Free energy of a four-state model with exclusions on the square lattice

Each site of the infinite square lattice is in one of the states a, b, c, d. Nearest neighbours may not form the pairs ad, bb, bc or cc, in either order. The states have activities (1, 3, 2, 2). Bound κ = lim Z^(1/N), where Z sums these weights on a rectangle of N sites with free boundaries. The free energy per site is −kT ln κ.

Bounds are rounded outwards (lower ones down, upper ones up), and the gaps between them come from the printed numbers.

Let λₙ and μₙ be the growth factors of Z per row on an open strip and on a cylinder, with rows of n sites. Building Z column by column instead uses a matrix S that is symmetric, because the weights are mirror symmetric. Rayleigh's principle for S, with half of a strip as trial vector, gives κ^(n−m) ≥ λₙ/λₘ for odd m < n, and tr Sⁿ gives κⁿ ≤ μₙ for even n (Calkin–Wilf).

Each growth factor is the top eigenvalue of a transfer matrix T. Rows equivalent under spatial symmetry form one class, as do those joined by a slash, which continue alike. Entry (i, j) sums the weights of all rows of class j that can follow one of class i. Rows that are forbidden, or that nothing can follow, are left out.

Strip of 1, on a, b/c, d: T = [1 5 0; 1 0 2; 0 5 2] has the characteristic factor x³ − 3x² − 13x + 20, so λ₁ ≈ 4.8335.
Strip of 2, on aa, ab/ac, bd/cd, dd: T = [1 10 0 0; 1 5 10 0; 0 5 10 4; 0 0 20 4] has the characteristic factor x³ − 20x² − 11x + 560, so λ₂ ≈ 19.032. Closing it changes nothing, so μ₂ = λ₂.
Strip of 3, on aaa, aab/aac, aba/aca, abd/acd, bab/bac/cac, bdb/bdc/cdc, bdd/cdd, dbd/dcd, ddd: T = [1 10 5 0 25 0 0 0 0; 1 5 5 10 0 0 0 0 0; 1 10 0 0 25 50 0 0 0; 0 5 0 0 25 50 20 0 0; 1 0 5 20 0 0 0 20 0; 0 0 5 20 0 0 0 20 8; 0 0 0 10 0 0 20 20 8; 0 0 0 0 25 50 40 0 8; 0 0 0 0 0 50 40 20 8] maps (9, 6, 24, 30, 20, 25, 26, 41, 45) to (689, 459, 1819, 2300, 1549, 1900, 2000, 3150, 3470), so 1819/24 ≤ λ₃ ≤ 1549/20. Numerically, λ₃ ≈ 76.698.
Cylinder of 3, on aaa, aab/aac, bdd/cdd, ddd: T = [1 15 0 0; 1 10 0 0; 0 0 40 8; 0 0 60 8] has the characteristic factor x² − 48x − 160, so μ₃ = 24 + 4√46 ≈ 51.129.
Strip of 4, on aaaa, aaab/aaac, aaba/aaca, aabd/aacd, abab/abac/acab/acac, abdb/abdc/acdb/acdc, abdd/acdd, baab/baac/caac, babd/bacd/cabd/cacd, bdbd/bdcd/cdbd/cdcd, bddb/bddc/cddc, bddd/cddd, dbdd/dcdd, dddd: T = [1 10 10 0 50 0 0 25 0 0 0 0 0 0; 1 5 10 10 25 0 0 0 50 0 0 0 0 0; 1 10 5 0 25 50 0 25 0 0 0 0 0 0; 0 5 0 0 25 50 20 25 0 0 0 0 0 0; 1 5 5 10 25 50 0 0 50 100 0 0 0 0; 0 0 5 10 25 50 0 0 50 100 0 40 0 0; 0 0 0 10 0 0 0 0 50 100 100 40 0 0; 1 0 10 20 0 0 0 0 0 0 0 0 0 0; 0 5 0 0 25 50 20 0 50 100 0 0 40 0; 0 0 0 0 25 50 20 0 50 100 0 40 40 16; 0 0 0 0 0 0 40 0 0 0 0 0 80 16; 0 0 0 0 0 50 20 0 0 100 0 40 80 16; 0 0 0 0 0 0 0 0 50 100 100 80 40 16; 0 0 0 0 0 0 0 0 0 200 100 80 80 16] maps (17, 29, 27, 33, 94, 112, 106, 3, 119, 147, 63, 140, 153, 201) to (5352, 9062, 8467, 10290, 29227, 34665, 32880, 947, 36985, 45656, 19696, 43476, 47486, 62356), so 34665/112 ≤ λ₄ ≤ 947/3. Numerically, λ₄ ≈ 310.51.
Cylinder of 4, on aaaa, aaab/aaac, abab/abac/acac, abdb/abdc/acdc, bdbd/bdcd/cdcd, bddd/cddd, dddd: T = [1 20 50 0 0 0 0; 1 15 25 50 0 0 0; 1 10 25 100 100 0 0; 0 5 25 100 100 40 0; 0 0 25 100 100 80 16; 0 0 0 50 100 120 16; 0 0 0 0 200 160 16] maps (5, 8, 26, 31, 38, 35, 48) to (1465, 2325, 7635, 8990, 11118, 10318, 13968), so 8990/31 ≤ μ₄ ≤ 10318/35. Numerically, μ₄ ≈ 292.48.

Each eigenvalue lies between a Rayleigh quotient and the largest ratio (Tv)ᵢ/vᵢ of a positive vector (Collatz–Wielandt), and what follows uses those enclosures unrounded, or the exact values. The table takes the best m, and gives the least gap so far in ln κ over the estimated entropy, Δ ≈ 0.68 per site. The time at n = 5 includes finding μ₅.
n | m | κ ≥ | κ ≤ | gap/Δ | time
2 | 1 | 3.9375 | 4.3626 | 15% | <0.01 s
3 | 1 | 3.9834 | – | 13% | <0.01 s
4 | 3 | 4.0485 | 4.1355 | 3.1% | <0.01 s
5 | 3 | 4.0522 | – | 3.0% | 0.01 s
6 | 5 | 4.0608 | 4.1020 | 1.5% | 0.06 s
7 | 5 | 4.0627 | – | 1.4% | 0.06 s
8 | 7 | 4.0678 | 4.0920 | 0.87% | 2 s
9 | 7 | 4.0691 | – | 0.83% | 2 s

Parity matters here: μ₃^(1/3) = 3.712 is below κ. The trial vector may also weight the states a, b, c, d along each side of the strip: (2, 4, 4, 3) lifts √(λ₃/λ₁) from 3.9834 to 4.0104, and (1, 50, 50, 2) lifts √(λ₅/λ₃) from 4.0522 to 4.0729.

Altogether 4.0729 ≤ κ ≤ 4.0920, so 1.4043 ≤ ln κ ≤ 1.4091. With all weights raised to the powers 1 ∓ 0.2, μ₈ gives κ ≤ 3.5406 and κ ≤ 4.7412. As ln κ is convex in that power, chords to κ ≥ 4.0729 bound its slope, the mean log weight per site: 0.700 ≤ ⟨ln w⟩ ≤ 0.760. So the entropy has 0.644 ≤ ln κ − ⟨ln w⟩ ≤ 0.710.